Cutting a 12-site piece of the triangular lattice into fragments: lower bounds in the Hubbard model

The sites, with one orbital each, lie on a triangular grid:

 1   2   3       4   5
       6   7   8   9  10
            11      12

The 18 nearest-neighbour bonds are 1–2–3, 4–5, 6–7–8–9–10, 2–6, 3–6, 3–7, 4–8, 4–9, 5–9, 5–10, 7–11, 8–11, 9–12 and 10–12. The Hamiltonian is H = −t Σ hᵢⱼ + U Σ nᵢ↑nᵢ↓, where hᵢⱼ = Σσ (c†ᵢσ cⱼσ + h.c.) hops along a bond. Here t = 1 and U = 3, so energies are in units of t.

We bound E₀, the lowest energy of this finite lattice model with 12 electrons, using interacting pieces of at most six sites.

Bounds are rounded outwards (lower ones down, upper ones up), unless marked “about”. Gaps and percentages come from the printed numbers.

From above, the best determinant found, which breaks spin symmetry with |n↑ − n↓| up to 0.74, gives −8.267 and a Lanczos vector of spin 0 over 853,776 determinants gives E₀ ≤ −9.716, with a hopping energy of −15.5. For a lower bound, put xᵢ = nᵢ − 1 and qᵢ = xᵢ²/2. Since Σxᵢ = 0, the on-site terms equal 3Σqᵢ, and any multiple μΣxᵢ can be subtracted. If H is cut into pieces, E₀ is at least the sum of their lowest eigenvalues, each taken over all electron numbers N and spins S (Anderson's bound).

Start with the bonds. Each term is shared equally among those of the 18 pieces that contain it. Here μ = 0. Like pieces share a row.

piece | how many | N, S | energy ≥
−h₁₂ + 3q₁ + q₂ | 1 | 2, 0 | −1.2361
−h₂₃ + q₂ + q₃ | 5 | 2, 0 | −1.5616
−h₃₇ + q₃ + (3/4)q₇ | 3 | 2, 0 | −1.6098
−h₄₉ + q₄ + 0.6q₉ | 3 | 2, 0 | −1.6397
−h₇₈ + (3/4)(q₇ + q₈) | 1 | 2, 0 | −1.6599
−h₇,₁₁ + (3/4)q₇ + (3/2)q₁₁ | 2 | 2, 0 | −1.5151
−h₈₉ + 0.75q₈ + 0.6q₉ | 1 | 2, 0 | −1.6908
−h₉,₁₂ + 0.6q₉ + 1.5q₁₂ | 1 | 2, 0 | −1.5428
−h₁₀,₁₂ + q₁₀ + (3/2)q₁₂ | 1 | 2, 0 | −1.4704

So E₀ ≥ −1.2361 − 5×1.5616 − 3×1.6098 − 3×1.6397 − 1.6599 − 2×1.5151 − 1.6908 − 1.5428 − 1.4704 = −28.1867. The pieces' ground states disagree: ⟨q₂⟩ is 0.138 in {1, 2} but 0.189 in {2, 6} (the symmetry-averaged trial state has 0.141). Moving a little of a term to the piece where it contributes the higher energy raises the sum.

The next table tunes the shares, then adds a free-electron piece that spans the whole graph (its minimum is −Σ|one-electron levels|), and then lets overlapping pieces trade terms Sᵢ·Sⱼ, xᵢxⱼ and longer hops that cancel in the sum. Each entry has its own tuned μ. A piece that lies inside a larger one is dropped. A linking piece is a bond that those rings miss, with its neighbours if that makes at most six.

pieces | how many | sites in each | equal | tuned | free piece | trades | gap/hopping energy | seconds
bonds | 18 | 2 | −28.19 | −28.11 | −15.01 | −15.01 | 34% | 1.9
stars (a site and its neighbours) | 5 | 4–6 | −11.33 | −10.51 | −10.51 | −10.25 | 3.4% | 4.6
connected triples | 28 | 3 | −17.64 | −13.58 | −12.35 | −12.15 | 16% | 6.0
connected sets of four | 40 | 4 | −16.98 | −10.94 | −10.93 | −10.63 | 5.9% | 31
fused triangles (joined in pairs where they share a bond) with linking pieces | 6 | 3–4 | −12.25 | −11.13 | −10.99 | −10.76 | 6.7% | 1.6

For the stars, the three steps remove 51%, 0% and 16% of the equal shares' gap. Without the free piece, the tuned bonds do worse than simply dropping U, which gives about −17.31.

Here is a whole certificate on the stars, with the shares from the column “tuned” rounded. Here μ = 0.57. A piece's slack is its mean in the trial state less its bound.

piece | copies | N, S | energy ≥ | slack
−h₁₂ − 0.44(h₂₃ + h₂₆) − 0.02h₃₆ + 3q₁ + 2.52q₂ + 0.08(q₃ + q₆) − 0.57(x₁ + x₂) − 0.02(x₃ + x₆) | 1 | 4, 1 | −1.395 | 0.061
−0.56(h₂₃ + h₂₆) − 0.95h₃₆ − 0.78(h₃₇ + h₆₇) + 0.48q₂ + 2.72(q₃ + q₆) + 0.7q₇ − 0.54(x₃ + x₆) − 0.06x₇ | 1 | 4, 0 | −2.016 | 0.292
−0.03h₃₆ − 0.22(h₃₇ + h₆₇) − 0.41h₇₈ − 0.56h₇,₁₁ − 0.3h₈,₁₁ + 0.2(q₃ + q₆) + 1.57q₇ + 0.36q₈ + 1.34q₁₁ − 0.01(x₃ + x₆) − 0.18x₇ − 0.19x₈ − 0.22x₁₁ | 1 | 5, 1/2 | −1.027 | 0.094
−(h₄₅ + h₅₉ + h₅,₁₀ + h₉,₁₀ + h₉,₁₂ + h₁₀,₁₂) − 0.76h₄₈ − 1.03h₄₉ − 0.73h₈₉ + 2.92(q₄ + q₉) + 3(q₅ + q₁₀ + q₁₂) + 0.99q₈ − 0.6x₄ − 0.57(x₅ + x₁₀ + x₁₂) − 0.21x₈ − 0.62x₉ | 1 | 6, 0 | −4.694 | 0.179
−0.24h₄₈ + 0.03h₄₉ − 0.59h₇₈ − 0.44h₇,₁₁ − 0.27h₈₉ − 0.7h₈,₁₁ + 0.08(q₄ + q₉) + 0.73q₇ + 1.65q₈ + 1.66q₁₁ + 0.03x₄ − 0.33x₇ − 0.17x₈ + 0.05x₉ − 0.35x₁₁ | 1 | 5, 3/2 | −1.384 | 0.173

So E₀ ≥ −1.395 − 2.016 − 1.027 − 4.694 − 1.384 = −10.516. The slacks add up to 0.799, which is this certificate's gap up to rounding, and 37% of that lies in the piece on {2, 3, 6, 7}. The best entry in the table of all the cuts gives −10.25 ≤ E₀ ≤ −9.716.